Bottom of the lowest band, from local energies, in a one-dimensional lattice without a centre of inversion

A particle in the infinite continuum has H = −∇² + V, where

V = 2 C₁ + 1.5 C₂ − 1.5 C₃
C₁ = cos 2x
C₂ = cos 3x
C₃ = sin 3x

Here x is the position times the lattice's wave number b, and energies are in units of ħ²b²/2m. Bound the least energy E₀, which is measured from V's mean.

Bounds are rounded outwards (lower ones down, upper ones up). Percentages come from the printed numbers.

Term by term V ≥ −(2×1 + 1.5×1 + 1.5×1) = −5, and subdividing the cell proves V ≥ v = −3.93. To improve on E₀ ≥ −3.93, write H = (∇ + ∇S)†·(∇ + ∇S) + ε, with S real and periodic. Here ε = V + ∇²S − |∇S|² is the local energy of exp(−S). The first term is nonnegative and annihilates exp(−S), so min ε ≤ E₀ ≤ max ε (Barta).

Build S from C₁, C₂ and C₃. Each symmetrized wave C below has −∇²C = tC, so its coefficient in ∇Cᵢ·∇Cⱼ is that in CᵢCⱼ times (tᵢ + tⱼ − t)/2.

wave | t | size at most
C₁ | 4 | 1
C₂ | 9 | 1
C₃ | 9 | 1
C₄ = cos x | 1 | 1
C₅ = sin x | 1 | 1
C₆ = cos 4x | 16 | 1
C₇ = cos 5x | 25 | 1
C₈ = sin 5x | 25 | 1
C₉ = cos 6x | 36 | 1
C₁₀ = sin 6x | 36 | 1

C₁² = 1/2 + (1/2) C₆, so |∇C₁|² = 2 − 2 C₆
C₁C₂ = (1/2) C₄ + (1/2) C₇, so ∇C₁·∇C₂ = 3 C₄ − 3 C₇
C₁C₃ = (1/2) C₅ + (1/2) C₈, so ∇C₁·∇C₃ = 3 C₅ − 3 C₈
C₂² = 1/2 + (1/2) C₉, so |∇C₂|² = 9/2 − (9/2) C₉
C₂C₃ = (1/2) C₁₀, so ∇C₂·∇C₃ = −(9/2) C₁₀
C₃² = 1/2 − (1/2) C₉, so |∇C₃|² = 9/2 + (9/2) C₉

For S = s₁C₁ + s₂C₂ + s₃C₃, ε has mean −2 s₁² − 4.5 s₂² − 4.5 s₃², and its terms include C₁ times 2 − 4 s₁, C₂ times 1.5 − 9 s₂ and C₃ times −1.5 − 9 s₃.

The coefficients 0.5, 1/6 and −1/6 would make ∇²S cancel V. Tuned for a term-by-term estimate, S = 0.17 C₂ − 0.17 C₃ gives
ε = −0.2601 + 2 C₁ − 0.03 C₂ + 0.03 C₃ − 0.2601 C₁₀.
The waves add up to at most 2.3201 in size, so E₀ ≥ −2.581.

Tuned for the true minimum, S = 0.36 C₁ + 0.13 C₂ − 0.096 C₃ gives
ε = −0.376722 + 0.56 C₁ + 0.33 C₂ − 0.636 C₃ − 0.2808 C₄ + 0.20736 C₅ + 0.2592 C₆ + 0.2808 C₇ − 0.20736 C₈ + 0.034578 C₉ − 0.11232 C₁₀.
At x = 3π/2, ε ≈ −1.348, and subdivision proves −1.469 ≤ ε ≤ 1.10 everywhere.

Since min ε is concave in S, it can be maximized numerically, and then proved by subdivision. The listed waves join S in order of their terms' sizes in the last ε above. The shortfall is measured from the upper end of −0.9244 ≤ E₀ ≤ −0.9243, which Ritz's method and a Schur complement give in 53 fully symmetric functions (the ground state is positive, so it has that symmetry).

waves in S | rounded coefficients of C₁, C₂, C₃ | E₀ ≥ | relative shortfall | time
C₁, C₂ and C₃ | 0.36, 0.13, −0.095 | −1.454 | 57% | 17 ms
+ C₄, C₇ | 0.42, 0.13, −0.096 | −1.302 | 41% | 24 ms
+ C₅, C₆, C₈ | 0.45, 0.11, −0.098 | −1.039 | 12% | 28 ms
+ C₉, C₁₀ | 0.52, 0.11, −0.10 | −1.012 | 9.5% | 33 ms
+ 10 more from the previous row's ε | 0.51, 0.11, −0.10 | −0.959 | 3.8% | 73 ms

Add one wave to C₁, C₂ and C₃ and optimize again, for six of the seven others. C₄ with a rounded coefficient of −0.26 gives E₀ ≥ −1.369 (removing 16% of the shortfall), C₅ with 0.56 gives −1.341 (21%), C₆ with 0.034 gives −1.379 (14%), C₇ with 0.016 gives −1.313 (27%), C₈ with −0.0081 gives −1.422 (6.0%) and C₁₀ with −0.0075 gives −1.318 (26%).

Second-order perturbation theory gives −2²×(1/2)/4 − 1.5²×(1/2)/9 − 1.5²×(1/2)/9 ≈ −0.7500, which is provably too high, by about 19% of |E₀|.